The monomer–dimer gas on a three-dimensional net with coordination 2, 3 and 7

The infinite net has sites A, B and C in each cell (r₁,r₂,r₃). The bonds are A–B, A–C, A–C(0,−1,−1), B–C(−1,0,0), C–C(0,1,0), C–C(0,0,1) and their translates, where a bare letter means cell 0. Dimers cover bonds, no two sharing a site, with activity z = 1/2. Bound the pressure p = lim (ln Z)/N per site.

Bounds are rounded outwards (lower ones down, upper ones up). Gaps and percentages come from the printed numbers.

By Heilmann–Lieb the matching polynomial's roots are real, with squares x ≤ 4(7 − 1) = 24. So p is the mean of g(x) = ½ ln(1 + (1/2)x), whose derivatives alternate in sign. By Godsil, ⟨xᵏ⟩ counts closed walks of length 2k on the tree of self-avoiding paths.

From A, the paths of 1, 2, … steps number 3, 13, 60, 226, 836, and the closed walks of 2, 4, … steps 3, 3² + 1 + 2×6 = 22, 3³ + 2×3×13 + 1² + 2×6² + 60 = 238, then 3052 and 42636.
From B, the paths of 1, 2, … steps number 2, 8, 40, 160, 584, and the closed walks of 2, 4, … steps 2, 2² + 2 + 6 = 12, 2³ + 2×2×8 + 2² + 6² + 40 = 120, then 1488 and 20432.
From C, the paths of 1, 2, … steps number 7, 29, 108, 398, 1476, and the closed walks of 2, 4, … steps 7, 7² + 2×2 + 1 + 4×6 = 78, 7³ + 2×7×29 + 2×2² + 1² + 4×6² + 108 = 1010, then 14148 and 207844.
With three rings of 4 bonds per cell, the mean first departs from that on the tree of all non-reversing paths at k = 4: 18712/3 − 8×3/3 = 18688/3.

For k = 0, 1, …, the moments mₖ = ⟨xᵏ⟩ begin 1, 4, 112/3, 456, 18688/3, 90304, 4074472/3, 62835568/3. The means of (24 − x)xᵏ begin 20, 176/3, 440, 14144/3, 59200, 2427416/3.

A Gauss, Radau or Lobatto rule replaces the spectrum by a few weighted nodes with the same moments up to order K, fixing none, one or both ends of x's range as nodes. The others are the roots of a polynomial that is orthogonal under the weight which vanishes at those ends. The rule integrates a Hermite interpolant of g, whose remainder has one sign, so rules with a node at 0 give lower bounds and the others upper bounds.
K = 1: Lobatto gives (5/6) g(0) + (1/6) g(24), so p ≥ 0.213.
   Gauss gives g(4), so p ≤ 0.550.
K = 2: Radau gives (4/7) g(0) + (3/7) g(28/3), so p ≥ 0.371.
   Radau gives (75/79) g(44/15) + (4/79) g(24) ≈ 0.429 + 0.065, so p ≤ 0.494.
K = 3: Lobatto gives (137/270) g(0) + (64/135) g(15/2) + (1/54) g(24) ≈ 0 + 0.369 + 0.024, so p ≥ 0.393.
   Gauss, from the roots of 24x² − 345x + 484, gives 0.7840 g(1.576) + 0.2160 g(12.80) ≈ 0.228 + 0.216, so p ≤ 0.444.
K = 4: Radau, from the roots of 121x² − 2220x + 6926, gives 0.3701 g(0) + 0.4863 g(3.986) + 0.1436 g(14.36) ≈ 0 + 0.2666 + 0.1509, so p ≥ 0.417.
   Radau, from the roots of 1507x² − 19260x + 23342, gives 0.7448 g(1.356) + 0.2492 g(11.42) + 0.005973 g(24) ≈ 0.193 + 0.237 + 0.008, so p ≤ 0.438.
K = 5: Lobatto, from the roots of 11671x² − 196680x + 537176, gives 0.33665 g(0) + 0.49293 g(3.4289) + 0.16832 g(13.423) + 0.0020996 g(24) ≈ 0 + 0.2461 + 0.1719 + 0.0027, so p ≥ 0.4207.
   Gauss, from the roots of 769x³ − 17916x² + 98744x − 76776, gives 0.63243 g(0.92735) + 0.26731 g(7.0081) + 0.10026 g(15.362) ≈ 0.12046 + 0.20115 + 0.10834, so p ≤ 0.4300.
K = 6: Radau, from the roots of 6398x³ − 175163x² + 1300468x − 2132938, gives 0.2593 g(0) + 0.4802 g(2.284) + 0.1842 g(9.158) + 0.07631 g(15.93) ≈ 0 + 0.1829 + 0.1583 + 0.0837, so p ≥ 0.4249.
   Radau, from the roots of 217010x³ − 4730743x² + 23710300x − 16630358, gives 0.6020 g(0.8353) + 0.27890 g(6.2245) + 0.11839 g(14.740) + 0.0006683 g(24) ≈ 0.10505 + 0.19718 + 0.12577 + 0.00086, so p ≤ 0.4289.

Gaps are relative to the last row's midpoint, p ≈ 0.427, and some odd K are skipped.
K | p ≥ | p ≤ | gap/p
6 | 0.4249 | 0.4289 | 0.94%
7 | 0.4255 | 0.4274 | 0.44%
8 | 0.42631 | 0.42714 | 0.19%
10 | 0.42658 | 0.42677 | 0.044%
12 | 0.426638 | 0.426681 | 0.010%
These rules and 12 exact moments took 1 s. The Mayer series begins 1 − 7/3 + 19/2 − 146/3 ≈ −40.50, with growing terms. At K = 8, knowing only x ≤ 48 gives p ≤ 0.42726, and having no ceiling p ≤ 0.42737, which multiply the gap by 1.1 and 1.3.

The covered share of the sites is ρ = ⟨zx/(1 + zx)⟩. Its derivatives in x alternate too, and the rules without the top node are Padé approximants. These are the first few.
ρ ≤ 4z/(1 + 4z) ≤ 0.6667
ρ ≥ 12z/(3 + 28z) ≥ 0.3529
ρ ≤ (96z + 484z²)/(24 + 345z + 484z²) ≤ 0.5323
ρ ≥ (1452z + 13088z²)/(363 + 6660z + 20778z²) ≥ 0.4498
ρ ≤ (9228z + 128864z² + 230328z³)/(2307 + 53748z + 296232z² + 230328z³) ≤ 0.4971
K = 12 gives 0.48325 ≤ ρ ≤ 0.48362. The Bethe approximation, which ignores rings, gives p ≈ 0.426582, and that lies 0.013% of p below the lower bound.